Onsager's bound for 4 ions in a round harmonic trap

4 classical point ions move in three dimensions, each of charge q = 1. A pair at distance r has the energy qq′/r, and the trap gives each particle ρ²/2, where ρ is its distance from the centre. Enclose the lowest energy E₀.

Bounds are rounded outwards (lower ones down, upper ones up). Gaps come from the printed bounds.

Onsager's idea is to smear each charge over a ball of radius a. By Newton's theorem that can only lower the repulsions, and it adds the self-energy 3q²/(5a). The result is a charged fluid, whose energy is convex in its density, so it can't lie below the fluid's equilibrium.

The fluid. A layer that encloses the charge y balances at ρ³ = y, and adds (3/2)(y²)^(1/3) per unit charge, whose integral is 0.9(y⁵)^(1/3). Here y runs from 0 to 4, so ρ runs from 0 to 1.5874 and the energy is 9.071.

Smearing also raises a particle's trap energy by (3/10)qa². The two costs are least at a³ = q, when the ball has the fluid's density, and then total 0.9q²/a. So a = 1, and with the unrounded a each particle costs 0.9. Subtracting 3.600 gives E₀ ≥ 5.471.

The best of 300 numerical descents gives 5.471 ≤ E₀ ≤ 5.670. Its particles lie at these ρ:
fluid | crystal | 2a | median distance to the nearest particle
0.00–1.59 | 4 at 0.97 | 2.00 | 1.59

Overlapping balls account for 8.7% of the gap (uncertified, from unrounded values): 6 pairs within 2.00, the closest at 1.59. The rest is the smeared crystal's energy above the fluid's. Relative to the correlation energy, 3.401, by which the crystal undercuts the 9.071 of the fluid, the gap is 5.9%. Other shapes, each at its best size, do no better:
smearing | lower bound | gap
hollow spheres | 5.291 | 11%
Gaussian clouds | 5.349 | 9.4%

By the virial theorem the trap holds a third of E₀, so in any ground state its energy is between 1.823 and 1.890, and the root-mean-square ρ between 0.9547 and 0.9722.